The best order of 9 unequal inverse-square repellers in a linear harmonic trap

9 classical particles move on the x axis: 6 of kind A (charge q = 1, trap energy 0.5x²) and 3 of kind B (charge q = 9, trap energy 0.5x²). A pair at distance r adds qq′/r². Find the order in the ground state, and enclose its energy E₀.

Bounds, including the cost of other orders, are rounded outwards (lower ones down, upper ones up), and the closest rival's energy down and its slack up. Percentages come from the printed bounds.

Clusters first. Write each trap energy as kx²/2. The k total 9, so Lagrange's identity bounds the trap energy below by Σ_pairs kk′r²/18, and each pair can be minimized alone.
pair | number | energy | best r | minimum
AA | 15 | (1/18)r² + 1/r² | 2.06 | 0.4714
AB | 18 | (1/18)r² + 9/r² | 3.568 | 1.4142
BB | 3 | (1/18)r² + 81/r² | 6.179 | 4.2426
So E₀ ≥ 45.25. The sum of a triple's three such pair energies has the minimum (certified as below) AAA 1.732 (×20), AAB 3.634 (×45), BAB 7.141 (×18), BBB 15.588 (×1). Each pair lies in 7 triples, and dividing the total by 7 gives E₀ ≥ 48.89. The 126 clusters of 4, divided by 21, give 52.60. The 126 clusters of 5, divided by 35, give 56.47.

In a fixed order each pair energy is convex in x′ − x, so it lies above its tangent at trial positions, a constant force 2qq′/r³. The particles then decouple. With G the net force on one from the others, minimizing kx²/2 − Gx gives E ≥ E_trial − Σ (kx − G)²/(2k) for that whole order. Take BAAAAAABB at −4.54, −2.54, −1.73, −1, −0.3, 0.4, 1.14, 2.71, 5.85. For each later particle, a row gives the distance, the pair energy and the force on that particle.
B₁ | 2, 2.25, 2.25 | 2.81, 1.1398, 0.811 | 3.54, 0.71818, 0.406 | 4.24, 0.50062, 0.236 | 4.94, 0.3688, 0.149 | 5.68, 0.27896, 0.098 | 7.25, 1.54102, 0.425 | 10.39, 0.75033, 0.144
A₂ | 0.81, 1.52416, 3.763 | 1.54, 0.42166, 0.548 | 2.24, 0.1993, 0.178 | 2.94, 0.11569, 0.079 | 3.68, 0.07384, 0.04 | 5.25, 0.32653, 0.124 | 8.39, 0.12786, 0.03
A₃ | 0.73, 1.87652, 5.141 | 1.43, 0.48902, 0.684 | 2.13, 0.22041, 0.207 | 2.87, 0.1214, 0.085 | 4.44, 0.45654, 0.206 | 7.58, 0.15664, 0.041
A₄ | 0.7, 2.04082, 5.831 | 1.4, 0.5102, 0.729 | 2.14, 0.21836, 0.204 | 3.71, 0.65387, 0.352 | 6.85, 0.19181, 0.056
A₅ | 0.7, 2.04082, 5.831 | 1.44, 0.48225, 0.67 | 3.01, 0.99337, 0.66 | 6.15, 0.23795, 0.077
A₆ | 0.74, 1.82615, 4.936 | 2.31, 1.68663, 1.46 | 5.45, 0.303, 0.111
A₇ | 1.57, 3.65126, 4.651 | 4.71, 0.4057, 0.172
B₈ | 3.14, 8.21534, 5.233
particle | G | kx | slack
B₁ | −4.519 | −4.54 | 0.000221
A₂ | −2.512 | −2.54 | 0.000392
A₃ | −1.79 | −1.73 | 0.00180
A₄ | −1.077 | −1 | 0.00296
A₅ | −0.309 | −0.3 | 4.05×10⁻⁵
A₆ | 0.488 | 0.4 | 0.00387
A₇ | 1.21 | 1.14 | 0.00245
B₈ | 2.645 | 2.71 | 0.00211
B₉ | 5.864 | 5.85 | 9.80×10⁻⁵
The rows' pair energies sum to 7.54771 + 2.78904 + 3.32053 + 3.61506 + 3.75439 + 3.81578 + 4.05696 + 8.21534, and the trap adds 37.08615. The minimum for BAAAAAABB is therefore in [74.187, 74.201].

trial for BAAAAAABB | lower | upper | gap/E₀
equal spacing 1.3 from −5.2, matched to the equilibrium | −4775 | 123 | 6600%
equilibrium rounded to 0.1 | 72.4 | 74.3 | 2.6%
equilibrium rounded to 0.01 | 74.187 | 74.201 | 0.019%
equilibrium rounded to 0.001 | 74.20001 | 74.20047 | 0.00062%
Measured from the final upper bound, the cluster bounds leave 39%, 34%, 29% and 24%.

The closest rival, BAAAAABAB, taken at −4.67, −2.66, −1.86, −1.13, −0.43, 0.29, 1.73, 3.28, 5.45, has the unbalanced forces 0.043, −0.102, 0.101, −0.15, 0.089, −0.04, 0.093, −0.01, −0.023, so it can't go below its energy less its slack, 77.347 − 0.032 = 77.315. Certifying all 44 orders (up to reflection) at their equilibria, in interval arithmetic, took 0.1 s. The table has the lowest 14 and the highest two.
rank | order | spacings | E, at least
1 | BAAAAAABB | 2.00, 0.81, 0.73, 0.70, 0.70, 0.74, 1.57, 3.14 | 74.20045
2 | BAAAAABAB | 2.00, 0.80, 0.73, 0.70, 0.72, 1.44, 1.55, 2.17 | 77.34
3 | BAAAABAAB | 2.01, 0.80, 0.73, 0.72, 1.39, 1.42, 0.83, 2.07 | 79.15
4 | BAAABAAAB | 2.03, 0.81, 0.75, 1.38, 1.38, 0.75, 0.81, 2.03 | 79.74
5 | ABAAAAABB | 1.58, 1.61, 0.75, 0.70, 0.70, 0.74, 1.57, 3.13 | 82.39
6 | ABAAAABAB | 1.56, 1.61, 0.75, 0.71, 0.72, 1.45, 1.53, 2.16 | 85.86
7 | AABAAAABB | 0.88, 1.42, 1.47, 0.72, 0.70, 0.74, 1.57, 3.11 | 87.72
8 | ABAAABAAB | 1.55, 1.62, 0.75, 0.73, 1.40, 1.41, 0.83, 2.06 | 88.06
9 | ABBAAAAAB | 1.50, 2.66, 1.41, 0.71, 0.69, 0.72, 0.80, 1.99 | 88.85
10 | ABAABAAAB | 1.54, 1.65, 0.78, 1.40, 1.37, 0.74, 0.80, 2.02 | 89.18
11 | ABABAAAAB | 1.52, 1.73, 1.49, 1.37, 0.71, 0.72, 0.80, 2.00 | 89.36
12 | AAABAAABB | 0.87, 0.77, 1.35, 1.41, 0.73, 0.75, 1.59, 3.10 | 91.27
13 | AABAAABAB | 0.88, 1.41, 1.47, 0.73, 0.73, 1.45, 1.52, 2.15 | 91.56
14 | AAAABAABB | 0.87, 0.75, 0.72, 1.32, 1.41, 0.78, 1.62, 3.08 | 93.50
43 | AAAABBBAA | 0.84, 0.72, 0.68, 1.25, 2.35, 2.40, 1.31, 0.82 | 123.98
44 | AAABBBAAA | 0.82, 0.72, 1.26, 2.34, 2.34, 1.26, 0.72, 0.82 | 127.09
The first equilibrium's energy is at most 74.20046. So 74.20045 ≤ E₀ ≤ 74.20046, and the ground state is BAAAAAABB. Any inequivalent order costs at least 3.1 more, about 4.2% of E₀.